Two bosons and an impurity in a one-dimensional trap

Two identical bosons A of mass 2 and an atom B of mass 3 move on a continuous line, each in a harmonic trap with ħ = ω = 1. Pairs repel by gδ(x − x′), with g(AA) = 5 and g(AB) = 10. E is the second level of even parity of the internal motion, without the centre of mass's ½.

Bounds are rounded outwards (lower ones down, upper ones up). Gaps come from the printed numbers.

In mass-scaled coordinates this is a plane oscillator, where a pair of reduced mass μ makes a δ line of strength γ = g√μ: 5√1 = 5.0000 for AA and 10√(6/5) = 10.954 for AB. Each ordering fills a wedge of angle φ, with cos²φ = 1 × (6/5)/2² = 3/10 (56.79°) for AAB and cos²φ = (6/5) × (6/5)/3² = 4/25 (66.42°) for ABA. Free levels are 1, 3, 3, 5, 5, 5, 7, 7, …, and hard cores on all three pairs give 1 + 180°/56.79° in AAB, so 3 ≤ E ≤ 4.170.

In the free states with (2, 0) and (0, 2) quanta along and across AA, √π V = 5.0000 × [[1, 0], [0, 1/2]] + 2 × 10.954 × [[67/200, 63/200], [63/200, 107/200]] ≈ [[12.339, 6.901], [6.901, 14.221]], with eigenvalues 6.315 and 20.245, so first order estimates 3 + 6.315/√π = 6.563, beyond even the hard-core value.

Weinstein weakens each line by letting it act on only n Hermite modes. With G their free resolvent, each negative eigenvalue of 1/γ + G(ε) is a level lifted above ε. Take ε = 3.35 and the mode exp(−x²/2), which leaves 2.85 for the motion across. On one line G = Γ(−1.175)/2Γ(−0.675) = −0.6786. Between lines √π G = Σⱼ C(2j, j) 4⁻ʲ cos²ʲφ/(2j + 1 − ε):
AA and AB: −1/2.35 − (3/20)/0.35 + (27/800)/1.65 + (27/3200)/3.65 + 0.00221/5.65 + …, so the whole series gives G = −0.4688
AB and the other AB: −1/2.35 − (2/25)/0.35 + (6/625)/1.65 + (4/3125)/3.65 + 0.000179/5.65 + …, so G = −0.3655.
On AA and the normalized sum of the AB modes (whose coupling to AA gains √2), 1/γ + G = [[0.2000 − 0.6786, −0.6630], [−0.6630, 0.0913 − 0.6786 − 0.3655]], with eigenvalues −1.42 and −0.012. Of three free levels under 3.35, one can stay, so E ≥ 3.35. At 3.4, [[−0.368, −0.613], [−0.613, −0.821]] lifts one of three, too few.

Rayleigh–Ritz with polynomials in each wedge's polar coordinates gives upper bounds. Gaps are relative to the shift from 3, about 0.774.
n | trial functions | lower | upper | gap | time
1 | hard cores | 3.35 | 4.17 | 106% | 80 ms
2 | 15 | 3.772 | 3.829 | 7.4% | 80 ms
4 | 45 | 3.77364 | 3.77386 | 0.028% | 0.099 s
8 | 91 | 3.773794 | 3.773843 | 0.0063% | 0.13 s
16 | 191 | 3.773829 | 3.773843 | 0.0018% | 0.24 s
32 | 305 | 3.7738387 | 3.7738429 | 0.00054% | 0.56 s
So 3.7738387 ≤ E ≤ 3.7738429. Eight modes give 3.569 without AA (whose trial ⟨V⟩ is 0.247) and 3.700 without AB (whose trial ⟨V⟩ is 0.006).

The same methods enclose the other low levels of this symmetry.
level | free | bounds (lower at n = 8) | all cores hard
lowest | 1 | [3.50528, 3.50562] | 1 + 180°/66.42° ≈ 3.710 in ABA
third | 3 | [5.4440, 5.4457] | 3 + 180°/66.42° ≈ 5.710 in ABA
fourth | 5 | [5.72984, 5.72997] | 3 + 180°/56.79° ≈ 6.170 in AAB
fifth | 5 | [6.743328, 6.743330] | 1 + 360°/56.79° ≈ 7.339 in AAB
sixth | 5 | [7.3854, 7.3903] | 5 + 180°/66.42° ≈ 7.710 in ABA

Scaling all couplings:
g(AA), g(AB) | lower at n = 16 | upper
0.5, 1 | 3.2666245 | 3.2666253
2.5, 5 | 3.6142918 | 3.6142952
10, 20 | 3.9390503 | 3.9390569
50, 100 | 4.1199081 | 4.1199083